A ground-state mean from energy bounds: a Kitaev–Γ model on an open chain of three sites

Each site has a spin ½ with Pauli matrices X, Y, Z, and a string is a product of these. Enclose ⟨O⟩ in any ground state, for
  (a) H = −2Z₁Z₂ − 2X₂X₃ + X₁Y₂ + Y₁X₂ + Y₂Z₃ + Z₂Y₃
    O = −X₁Y₂
  (b) H = −4X₁X₂ − 4Z₂Z₃ − Y₁Z₂ − Z₁Y₂ − X₂Y₃ − Y₂X₃
    O = X₂Y₃

Bounds are rounded outwards (lower ones down, upper ones up). Percentages come from the rounded numbers as printed.

(a) For an upper bound, take the state (unnormalized, with Z = 1 on ↑):
  5|↑↑↑⟩ − 3i|↑↑↓⟩ − 2i|↑↓↑⟩ + 2|↑↓↓⟩ + |↓↑↑⟩ − i|↓↑↓⟩ − 4i|↓↓↑⟩ on sites 1, 2 and 3, with ⟨X₁Y₂⟩ = ⟨Y₁X₂⟩ = ⟨Y₂Z₃⟩ = ⟨Z₂Y₃⟩ = −2/3, ⟨Z₁Z₂⟩ = ⟨X₂X₃⟩ = 2/3
This gives ⟨H⟩ = −2·(2/3) − 2·(2/3) − 2/3 − 2/3 − 2/3 − 2/3 = −16/3 ≤ −5.3333.

If K = H + λO has ⟨K⟩ ≥ L in every state, then in a ground state λ⟨O⟩ is at least L minus the trial energy.

For λ = 1, K = −2Z₁Z₂ − 2X₂X₃ + Y₁X₂ + Y₂Z₃ + Z₂Y₃. On any set of mutually anticommuting strings P, Σ⟨P⟩² ≤ 1, because the operator Σ⟨P⟩P has the mean Σ⟨P⟩² and squares to that same number. These inequalities can be added with weights. The weighted sets
  6 × {Z₁Z₂, X₂X₃}
  1 × {Y₁X₂, Y₂Z₃}
  2 × {Z₁Z₂, Y₂Z₃}
  3 × {Y₁X₂, Z₂Y₃}
add up to 8⟨Z₁Z₂⟩² + 6⟨X₂X₃⟩² + 4⟨Y₁X₂⟩² + 3⟨Y₂Z₃⟩² + 3⟨Z₂Y₃⟩² ≤ 12. By Cauchy–Schwarz, with each squared coupling divided by its coefficient in that sum,
  ⟨K⟩² ≤ 12·(4/8 + 4/6 + 1/4 + 1/3 + 1/3) = 25,
so ⟨O⟩ ≥ (−√25 + 16/3) ≥ 0.333.

For λ = −4, K = −2Z₁Z₂ − 2X₂X₃ + 5X₁Y₂ + Y₁X₂ + Y₂Z₃ + Z₂Y₃. The weighted sets
  1 × {Z₁Z₂, X₂X₃}
  3 × {X₂X₃, X₁Y₂}
  1 × {Y₁X₂, Y₂Z₃}
  1 × {Z₁Z₂, Y₂Z₃}
  2 × {X₁Y₂, Z₂Y₃}
add up to 2⟨Z₁Z₂⟩² + 4⟨X₂X₃⟩² + 5⟨X₁Y₂⟩² + ⟨Y₁X₂⟩² + 2⟨Y₂Z₃⟩² + 2⟨Z₂Y₃⟩² ≤ 8. By Cauchy–Schwarz,
  ⟨K⟩² ≤ 8·(4/2 + 4/4 + 25/5 + 1 + 1/2 + 1/2) = 80,
so ⟨O⟩ ≤ (√80 − 16/3)/4 ≤ 0.903.

Hence 0.333 ≤ ⟨O⟩ ≤ 0.903, which is 29% of [−1, 1]. Numerically (uncertified) ⟨O⟩ ≈ 0.615.

(b) For an upper bound, take the state:
  7|↑↑↑⟩ + |↑↑↓⟩ + 2i|↑↓↑⟩ + 6i|↑↓↓⟩ + 4i|↓↑↑⟩ + 2i|↓↑↓⟩ + 3|↓↓↑⟩ + |↓↓↓⟩ on sites 1, 2 and 3, with ⟨X₁X₂⟩ = ⟨Y₁Z₂⟩ = ⟨X₂Y₃⟩ = ⟨Z₂Z₃⟩ = 7/10, ⟨Z₁Y₂⟩ = ⟨Y₂X₃⟩ = 17/30
This gives ⟨H⟩ = −4·(7/10) − 4·(7/10) − 7/10 − 17/30 − 7/10 − 17/30 = −122/15 ≤ −8.1333.

For λ = 1, K = −4X₁X₂ − 4Z₂Z₃ − Y₁Z₂ − Z₁Y₂ − Y₂X₃. The weighted sets
  1 × {Y₁Z₂, Y₂X₃}
  4 × {X₁X₂, Z₂Z₃}
  1 × {Z₂Z₃, Z₁Y₂}
add up to 4⟨X₁X₂⟩² + 5⟨Z₂Z₃⟩² + ⟨Y₁Z₂⟩² + ⟨Z₁Y₂⟩² + ⟨Y₂X₃⟩² ≤ 6. By Cauchy–Schwarz,
  ⟨K⟩² ≤ 6·(16/4 + 16/5 + 1 + 1 + 1) = 306/5,
so ⟨O⟩ ≥ (−√(306/5) + 8.1333) ≥ 0.310.

For λ = −4, K = −4X₁X₂ − 4Z₂Z₃ − Y₁Z₂ − Z₁Y₂ − 5X₂Y₃ − Y₂X₃. The weighted sets
  1 × {X₁X₂, Y₂X₃}
  4 × {X₁X₂, Z₂Z₃}
  2 × {Y₁Z₂, X₂Y₃}
  2 × {Z₁Y₂, X₂Y₃}
add up to 5⟨X₁X₂⟩² + 4⟨Z₂Z₃⟩² + 2⟨Y₁Z₂⟩² + 2⟨Z₁Y₂⟩² + 4⟨X₂Y₃⟩² + ⟨Y₂X₃⟩² ≤ 9. By Cauchy–Schwarz,
  ⟨K⟩² ≤ 9·(16/5 + 16/4 + 1/2 + 1/2 + 25/4 + 1) = 2781/20,
so ⟨O⟩ ≤ (√(2781/20) − 8.1333)/4 ≤ 0.915.

Hence 0.310 ≤ ⟨O⟩ ≤ 0.915, which is 30% of [−1, 1]. Numerically ⟨O⟩ ≈ 0.700.